Random springs in a harmonic chain of linked triangles: the zero-point energy

Atoms of mass 1 on the infinite chain of linked triangles (each triangle has a base AA and a tip B, and a link joins each base to the next) have one displacement x each. An A site (2/3 of all) has 1 tip bond, 1 base bond and 1 link bond, and a B site has 2 tip bonds. A bond costs ½K(x_i − x_j)², with K = 4 (tip), 1 (base) and 2 (link), and each site has a tether 4x². Independently, with probability 3/4, each bond has its stiffness multiplied by 1/9.
Bound the quantum ground-state energy per atom, e, with ħ = 1.

Bounds and ranges, including those in percent, are rounded outwards (lower ends down, upper ends up). Gaps and other percentages come from the printed bounds.

Let ξ = 1 or 1/9 be the factor on a bond's stiffness, so that ξ_k = ⟨ξᵏ⟩ = 1/3, 7/27, 61/243, 547/2187. With D the force-constant matrix in mass-weighted coordinates, e = ½ tr √D per atom. This is 1.929590 to 1.929591 if every ξ = 1, and 1.483747 to 1.483748 if every ξ = 1/9. It is jointly concave in the ξ's and, as a trace norm, jointly convex in their square roots. By Jensen's inequality, the uniform crystal with ξ = 1/3 gives e ≤ 1.6107, and that with ξ = 1/4 = ⟨√ξ⟩² gives e ≥ 1.5646. Raising one ξ lowers D^(−1/2), and with it the slope of e in any other, so e is also concave in the probability. Two pure domains thus give e ≥ 1/4 × 1.929590 + 3/4 × 1.483747 ≥ 1.5952.

At most μ₀ = 1 mode per atom can have ω > 0. The moments μ_k = tr Dᵏ per atom are sums over closed walks on the springs. Staying on one has the weight K(1/m_i + 1/m_j), and stepping to another at the same atom ±K/m (a tether is a spring with one end fixed). Using one bond j times brings a factor ξ_j:
μ₁ = 8 + (22/3)ξ₁ = 94/9
μ₂ = 64 + (352/3)ξ₁ + (148/3)ξ₂ + (88/3)ξ₁² = 9652/81
μ₃ = 512 + 1408ξ₁ + 1184ξ₂ + 704ξ₁² + (1096/3)ξ₃ + 552ξ₁ξ₂ = 1097824/729
μ₄ = 4096 + (45056/3)ξ₁ + 18944ξ₂ + 11264ξ₁² + (35072/3)ξ₃ + 17664ξ₁ξ₂ + (8464/3)ξ₄ + (15808/3)ξ₁ξ₃ + 2544ξ₂² + 672ξ₁²ξ₂ − (512/3)ξ₁⁴ ≈ 21061.22

Now 2e sums ω over the modes, and μ_k sums ω²ᵏ. By Hölder's inequality, e ≤ ½√(μ₀μ₁) ≤ 1.6159 and e ≥ ½√(μ₁³/μ₂) ≥ 1.5460. Polynomials that are nonnegative for ω ≥ 0 and have no odd power beyond ω, summed over the modes, do better:
(ω − 3)²(ω − 4)²(ω² + 14ω + 61) = ω⁶ − 62ω⁴ + 2245ω² − 8232ω + 8784 ≥ 0, so 16464e ≤ 8784μ₀ + 2245μ₁ − 62μ₂ + μ₃, or e ≤ 1.6005.
ω(ω − 3)²(ω − 4)²(61ω³ + 854ω² + 4309ω + 8232) = 61ω⁸ − 3194ω⁶ + 64621ω⁴ − 762480ω² + 1185408ω ≥ 0, so 2370816e ≥ 762480μ₁ − 64621μ₂ + 3194μ₃ − 61μ₄, or e ≥ 1.5980.

Such polynomials with n double roots need the moments up to μ_2n, and the best roots are Gauss nodes. The moments are exact, from an expansion in the fluctuations of ξ with the listed number of terms.
n | μ_2n/μ_(2n−1) | terms | e ≥ | e ≤ | gap/upper bound | seconds from n − 1 to n
2 | 14.0 | 76 | 1.59858 | 1.60042 | 0.11% | 0.002
3 | 16.3 | 301 | 1.600087 | 1.600205 | 0.0074% | 0.003
4 | 17.6 | 1009 | 1.600189 | 1.600195 | 0.00037% | 0.007
In all, 1.600189 ≤ e ≤ 1.600195.

The random mixture lies 0.312% to 0.313% above two pure domains. At other probabilities, with n = 10:
probability | μ₁ | μ₂ | e ≥ | e ≤ | excess over domains
0.1 | 1982/135 | 239.71 | 1.887420 | 1.887421 | 0.128% to 0.129%
0.25 | 370/27 | 51068/243 | 1.823152 | 1.823153 | 0.276% to 0.277%
0.5 | 326/27 | 13220/81 | 1.713344 | 1.713345 | 0.391% to 0.392%
0.9 | 142/15 | 63532/675 | 1.530717 | 1.530718 | 0.156% to 0.157%